Eleven strictly correlated electrons in a Gaussian cloud with an exponential core

In continuous three-dimensional space, eleven electrons have a density ρ that is the sum of a part ∝ exp(−2r), holding 4, and a part ∝ exp(−r²/25), holding 7. Pairs at distance d repel with w = 1/d. V is the least mean repulsion of any plan, a joint distribution of the 11 positions with density ρ.

Bounds on V are rounded outwards (lower ones down, upper ones up), and percentages come from the printed numbers unless stated otherwise.

A first bound uses only ∫r²ρ = 4·3 + 7·37.5 = 274.5. As Σ_{i<j} d² = 11Σ|r_i|² − |Σr_i|², the mean d² of the 55 pairs is at most (1/5)·274.5 = 54.9, and since w is falling and convex in d², V is at least 55 times w at that d²: V ≥ 7.4.

Upper bounds. The mean number N(r) within r is 1, 2, … at r = 0.852, 1.29, 1.79, 2.45, 3.29, 4.17, 5.02, 5.89, 6.88, 8.24. Cut ρ into 2200 thin shells of equal weight, deal them into 200 equally likely configurations, optimize each one's angles and rotate it at random. Placing electrons at N(r) = t, 1 + t, 2 + t, … for 0 < t < 1 gives V ≤ 10.9345, the zigzag t, 2 − t, 2 + t, 4 − t, 4 + t, … gives 10.8742, and annealing the deal gives 10.8663 (5 s).

Lower bounds. Suppose w ≥ g = u(r) + u(r′) + Σ_{l≤L} K_l(r, r′) P_l(cos θ) at all radii and mutual angles θ, where each kernel K_l is positive semidefinite. Summed over all pairs and self-pairs, its term is a sum of squared multipole moments, which average at least those of ρ (zero for l > 0). So V ≥ 10∫ρu + ½∬ρρK₀ − ½Σ∫ρK_l(r, r). A semidefinite program finds g in 20 radial splines, and interval arithmetic checks it everywhere, lowering it slightly where needed. Gaps to the best plan are relative to its repulsion:
L | unknowns | V ≥ | gap | time | g at r = r′ = 3.7
0 | 210 | 8.7967 | 19% | 3 s | 0.135
1 | 420 | 10.6553 | 1.9% | 8 s | 0.189 + 0.071 cos θ
2 | 630 | 10.8352 | 0.29% | 5 s | 0.204 + 0.095 cos θ + 0.026 P₂
3 | 840 | 10.8541 | 0.11% | 12 s | 0.210 + 0.106 cos θ + 0.038 P₂ + 0.008 P₃
4 | 1050 | 10.8542 | 0.11% | 18 s | 0.210 + 0.106 cos θ + 0.038 P₂ + 0.008 P₃
Terms of g under 0.0005 in size are left out.

So 10.8542 ≤ V ≤ 10.8663. What follows is uncertified. In the best plan, multipole fluctuations account for 7% of the unrounded gap (l = 0), 5% (l = 1), 9% (l = 2) and 15% (l = 3). The rest is any other l, w − g on the plan's pairs, and discretization.

The bound's derivative approximates the Kantorovich potential v = δV/δρ; a trap −v would balance the repulsion. The last three columns are averages over the best plan, for an electron at r and for the count within r:
r | N(r) | ρ | v − v(11) | r² × outward force | distance to nearest neighbour | count's variance
0.41 | 0.20 | 0.57 | 2.88 | 0.08 | 1.6 | 0.16
0.66 | 0.60 | 0.35 | 2.74 | 0.27 | 1.5 | 0.24
1.2 | 1.79 | 0.12 | 2.38 | 0.99 | 1.6 | 0.52
1.7 | 2.83 | 0.051 | 2.05 | 1.77 | 1.9 | 0.28
2.3 | 3.80 | 0.021 | 1.71 | 2.66 | 2.4 | 0.50
3.2 | 4.90 | 0.0088 | 1.32 | 3.87 | 3.0 | 0.16
4.2 | 6.04 | 0.0053 | 0.995 | 5.00 | 3.8 | 0.18
5.1 | 7.10 | 0.0036 | 0.767 | 5.85 | 4.3 | 0.53
6.1 | 8.23 | 0.0023 | 0.566 | 6.68 | 5.0 | 0.37
7.2 | 9.28 | 0.0013 | 0.390 | 7.43 | 6.1 | 0.64
9.1 | 10.41 | 0.00037 | 0.163 | 8.39 | 6.8 | 0.30
11 | 10.85 | 8.0×10⁻⁵ | 0 | 8.84 | 8.5 | 0.13

How closely the rounded series for g follow w at r = r′ = 3.7 (rounded and not yet lowered, they can slightly exceed it):
θ | w | L = 1 | L = 2 | L = 4
15° | 1.035 | 0.258 | 0.319 | 0.353
30° | 0.522 | 0.250 | 0.303 | 0.328
45° | 0.353 | 0.239 | 0.278 | 0.293
60° | 0.270 | 0.225 | 0.248 | 0.255
75° | 0.222 | 0.207 | 0.218 | 0.219
90° | 0.191 | 0.189 | 0.191 | 0.191
105° | 0.170 | 0.171 | 0.169 | 0.170
120° | 0.156 | 0.154 | 0.153 | 0.156
150° | 0.140 | 0.128 | 0.138 | 0.139
180° | 0.135 | 0.118 | 0.135 | 0.134

Each program's dual is a relaxed pair distribution. In any plan 11 + 2⟨Σ_{i<j} P_l(cos θ)⟩ is a mean square, but these distributions need to keep it nonnegative only for l ≤ L:
l | L = 1 | L = 2 | L = 4 | plan
1 | 0.1 | 0.1 | 0.2 | 0.1
2 | −37 | 1.3 | 0.7 | 0.4
3 | 23 | −22 | 5 | 6
4 | 41 | 46 | 27 | 33
5 | −3 | −4 | 8 | 7
6 | −5 | 28 | 13 | 11

Some of the plan's configurations, as radii and angles from the outermost, with their repulsion before rounding:
7.1 at 0°, 6.7 at 159°, 6.3 at 100°, 6.1 at 105°, 5.6 at 78°, 4.1 at 72°, 2.2 at 146°, 2.0 at 56°, 1.8 at 56°, 1.3 at 120°, 0.31 at 79°: repulsion 10.9
7.7 at 0°, 7.5 at 119°, 7.5 at 118°, 5.4 at 81°, 3.8 at 74°, 3.7 at 74°, 3.6 at 152°, 1.6 at 15°, 1.5 at 111°, 1.5 at 111°, 0.48 at 97°: repulsion 11.0
12 at 0°, 7.3 at 141°, 6.1 at 116°, 5.1 at 91°, 4.6 at 82°, 3.8 at 67°, 2.8 at 22°, 2.3 at 151°, 1.3 at 108°, 1.1 at 94°, 0.61 at 63°: repulsion 10.8
10 at 0°, 8.6 at 137°, 6.4 at 116°, 4.9 at 92°, 4.6 at 92°, 3.6 at 65°, 2.8 at 26°, 2.4 at 157°, 1.4 at 112°, 0.95 at 80°, 0.71 at 77°: repulsion 10.8
10 at 0°, 7.9 at 126°, 7.2 at 130°, 4.8 at 92°, 4.7 at 92°, 3.2 at 52°, 3.1 at 39°, 2.1 at 143°, 1.8 at 124°, 0.81 at 76°, 0.73 at 75°: repulsion 10.8